A Delsarte–Yudin test of the axes through the tensor product of simplices with 4 and 9 vertices as a ground state of 1/r⁴ on ℝP²³

N = 36 undirected axes in ℝ²⁴ act as classical particles. Two at an angle θ have the distance r = sin θ. The energy E sums 1/r⁴ over all 630 pairs, and E₀ is its minimum. The candidate is the axes through the tensor products of unit vectors to the vertices of regular simplices of 4 and 9 points.

Bounds are rounded outwards (lower ones down, upper ones up). Unlike other decimals, differences from a bound (also as percentages) use its printed value.

Inner products multiply. Changing a factor contributes −1/3 and −1/8 respectively, in 3 and 8 ways. For axes these inner products are squared.

With t = cos²θ, a pair has f(t) = 1/(1 − t)². The zonal polynomials of ℝP²³ are P₁ = (24t − 1)/23, P₂ = (728t² − 156t + 3)/575, P₃ = (1792t³ − 840t² + 84t − 1)/1035, P₄ = (78336t⁴ − 60928t³ + 13440t² − 840t + 7)/30015, P₅ = (1323008t⁵ − 1488384t⁴ + 548352t³ − 76160t² + 3360t − 21)/310155, … Decimals are calculated from unrounded values, and then rounded.
t | partners n | f | P₁ | P₂ | P₃ | P₄ | P₅
1/576 | 24 | 331776/330625 | −1/24 | 197/41472 | −5561/6718464 | 0.00018597 | −4.9631×10⁻⁵
1/64 | 8 | 4096/3969 | −5/184 | 379/294400 | 13/117760 | −0.00010233 | 4.8075×10⁻⁵
1/9 | 3 | 81/64 | 5/69 | −433/46575 | 307/754515 | 1933/7293645 | −0.00012950
So E/N = ½ Σ n f = 18.068205. The candidate's structure factors S_k = 1 + Σ n P_k are S₁ = 0, S₂ = 10087/9200, S₃ = 878357/894240, S₄ = 1.0044, S₅ = 0.99880, so it's a 1-design. Any configuration's S_k are sums of squares, and for h = Σ c_k P_k,
2E/N = 36c₀ − h(1) + Σ n (f − h) + Σ_(k≥1) c_k S_k.
A bound needs h ≤ f and c₁, c₂, … ≥ 0.

Interpolating f at its own 1/576, 1/576, 1/64, 1/64, 1/9, 1/9 gives Newton coefficients 331776/330625, 2.0104529, 3.0779556, 4.1788406, 6.0118651, 8.2378514, and h = 1.1026222 + 2.851181 P₁ + 5.1088276 P₂ + 6.6651595 P₃ + 5.3941229 P₄ + 1.9312134 P₅. It proves E₀/N ≥ 8.320, and misses the candidate by (c₂S₂ + c₃S₃ + c₄S₄ + c₅S₅)/2 ≈ 9.75.

With S₁ = 0 the 35 partners have the mean t = 1/70, so Jensen's inequality suggests a tangent there. At t = 1/70, f = 4900/4761 and f′ = 686000/328509, so the tangent is h = 46550/42849 + (85750/42849) P₁. The slack f − h = (4900/328509)(t − 1/70)²(209 − 140t)/(1 − t)² is nonnegative on [0, 1). Hence E₀/N ≥ (36c₀ − h(1))/2 = (36 × 46550/42849 − 4900/1587)/2, and
18.0109 ≤ E₀/N ≤ 18.0683.

These bounds differ by 0.0574, which is 4.7% of the 1.23 saved over random positions. Of the slack, 10.3% comes from t = 1/576, under 0.1% from t = 1/64 and 89.7% from t = 1/9. The candidate is not a ground state: numerical descent reaches a verified E/N ≤ 18.0125, which is below the candidate's E/N by 0.0557, or 97% of the gap. So 18.0109 ≤ E₀/N ≤ 18.0125.